The second D° level of three bosons on a centre of charge 6, by projecting the repulsion

Three identical spinless bosons of unit mass and charge −1 move around a fixed charge Z = 6. In the continuum and in atomic units, H = Σᵢ(pᵢ²/2 − 6/rᵢ) + Σᵢ<ⱼ 1/rᵢⱼ. The sector D° has L = 2 and odd parity, with multiplets at E₁ ≤ E₂ ≤ …. Enclose E₂.

Bounds and ranges are rounded outwards (lower ends down, upper ends up), with the blocks' levels rounded down. The shares kept and each step's gap come from the printed numbers.

Without repulsion the orbitals lie at −18/n², and D° begins with 1s2p3d at −24.5; 1s2p4d at −23.625; 1s2p5d at −23.22. So E₂ ≥ −23.625. As Z → ∞ the second level becomes 1s2p4d. The hydrogenic Slater integrals of 1s2p4d, in units of Z, are F⁰ = 59/243, G¹ = 112/2187 for 1s2p; F⁰ = 121973/1953125, G² = 32192/48828125 for 1s4d; F⁰ = 14233/236196, F² = 773/59049, G¹ = 19120/1594323, G³ = 3920/531441 for 2p4d.

For a projector P on pair functions, Cauchy–Schwarz gives 1/r₁₂ ≥ P(P r₁₂ P)⁻¹P (Bazley). With a single function this replaces ⟨1/r₁₂⟩ by 1/⟨r₁₂⟩. At Z = 6 the three pairs of 1s2p4d D° are:
pair | number | ⟨1/r₁₂⟩ | ⟨r₁₂⟩ | share kept
1s2p P° | 1 | F⁰ + G¹/3 = 1.559 | 0.8514 | 75%
1s4d D | 1 | F⁰ + G²/5 = 0.3755 | 3.510 | 76%
2p4d D° | 1 | F⁰ − F²/5 − G¹/5 + 3G³/35 = 0.3352 | 3.632 | 82%
Summed over pairs, that keeps 1.73 of a repulsion of 2.27.

Let P cover all pairs from 1s, 2p, 3d–4d, so that a boson outside this set feels no repulsion. Lower all omitted orbitals of each l to the first of them, written for instance ≥5d (Fox). This comparison Hamiltonian splits into blocks. The inner block, with all three in the set, has seven states, starting at −22.279 and −21.798. The others have infinitely degenerate levels. Here are the lowest few, one for each symmetry of the core, which is named by its largest component:
1s2p P° + ≥5d: −21.322 − 18/25 ≥ −22.042
1s3d D + ≥3p: −19.419 − 18/9 ≥ −21.419
1s + ≥3p, ≥5d: −18.000 − 18/9 − 18/25 ≥ −20.720
The first undercuts −21.798, so E₂ ≥ −22.042.

Next we add hydrogenic shells or compact orbitals r^(l+j) exp(−4.8r), j = 0, 1, …, whose one-boson levels are also replaced by lower bounds. Compact (1,1) means one s and one p in all. At each step E₂ lies above the lesser of the two block columns, and below full CI in the same orbitals, all verified in interval arithmetic. Gaps are relative to 2.010, the best CI energy's rise above −23.625, and times leave out the integrals and the other moves.
step | added | states | inner block's second level | lowest other block | CI | gap | seconds | other moves tried, and their gaps
1 | 1s, 2p, 3d–4d | 7 | −21.798 | P° + ≥5d at −22.042 | −21.208 | 41% | 0.07 | –
2 | 5d–6d | 26 | −21.849 | P° + ≥7d at −21.689 | −21.453 | 20% | 0.03 | compact (1,1): 30%
3 | compact (1,1) | 62 | −21.736 | P° + ≥7d at −21.572 | −21.553 | 9.1% | 0.03 | 3p, 7d: 13%
4 | compact (2,2,1) | 158 | −21.661 | P° + ≥7d at −21.499 | −21.598 | 3.1% | 0.07 | 3p, 7d: 6.0%
5 | compact (3,3,2,1) | 436 | −21.644 | P° + ≥7d at −21.485 | −21.609 | 1.7% | 0.2 | 3p, 7d: 2.4%; 4f: 3.1%
6 | compact (5,4,3,2) | 959 | −21.636 | P° + ≥7d at −21.478 | −21.613 | 1.1% | 0.2 | 3p, 7d: 1.4%; 4f: 1.7%
7 | compact (7,6,5,4,3) | 3839 | −21.629 | P° + ≥7d at −21.472 | −21.615 | 0.70% | 0.8 | 3p, 7d: 1.0%; 4f: 1.1%
8 | 4f | 4412 | −21.628 | P° + ≥7d at −21.472 | −21.615 | 0.65% | 1.9 | 3p, 7d: 0.65%
9 | 3p, 7d | 5459 | −21.627 | P° + ≥8d at −21.386 | −21.615 | 0.60% | 0.8 | 5f: 0.60%
Step 2 moves the limiting block's ≥5d to ≥7d, worth 18(1/25 − 1/49) = 0.353, and the bound, now set by the inner block, gains 0.193. Thus −21.627 ≤ E₂ ≤ −21.615, from step 9.

These diagnostics are uncertified, and use unrounded values. The last CI state's repulsion of 1.75 comes mainly from the pair symmetries below. The fourth column is the share that the projection misses in each step's own CI state. The last is how far the second inner level, whichever state that then is, falls if this symmetry's repulsion is dropped.
symmetry | pairs | repulsion | missed at steps 1–9 | fall
P° | 1.00 | 1.25 | 24%, 24%, 5.3%, 2.7%, 1.7%, 1.3%, 0.83%, 0.82%, 0.82% | 1.39
D | 1.00 | 0.263 | 23%, 2.4%, 2.5%, 0.70%, 0.20%, 0.17%, 0.097%, 0.061%, 0.044% | 0.296
D° | 1.00 | 0.238 | 17%, 2.7%, 2.2%, 1.8%, 1.1%, 0.80%, 0.64%, 0.22%, 0.16% | 0.258
In all 0.011 is missed, 95% of it in P° pairs, against a last gap of 0.012. Traces aside, the CI state (in brackets, the inner block's) has 1.000 (1.000) s, 1.000 (1.000) p and 1.000 (1.000) d bosons, and in unscreened orbitals it includes 50% (50%) 1s2p4d, 38% (38%) 1s2p5d, 6.9% (7.0%) 1s2p3d and 2.0% (1.9%) 1s3p4d.

A core with L = 0 and even parity can't couple with a free boson to D°. The D° continuum starts at the lowest P° level of two bosons, which a separate calculation puts in [−21.094, −21.093]. So E₂ is bound by 0.521 to 0.534. Step 9's other eigenvalues put E₁ in [−22.053, −22.042]. With the inner block's next level in place of its second, the lower bound on E₃ first clears −21.615 at step 3, with −21.572, and reaches −21.436 at step 9, which proves E₃ − E₂ ≥ 0.179.

Beyond first order, Δ = E₂ + (21/32)Z² − 0.37833Z lies in [−0.272, −0.259]. Projection and CI at other charges give:
Z = 4 (1s, 2p–3p, 3d–7d, 4f + 25 compact): E₂ in [−9.2503, −9.2451], Δ in [−0.2637, −0.2584]
Z = 10 (1s, 2p–5p, 3d–7d, 4f + 25 compact): E₂ in [−62.130, −62.103], Δ in [−0.289, −0.261]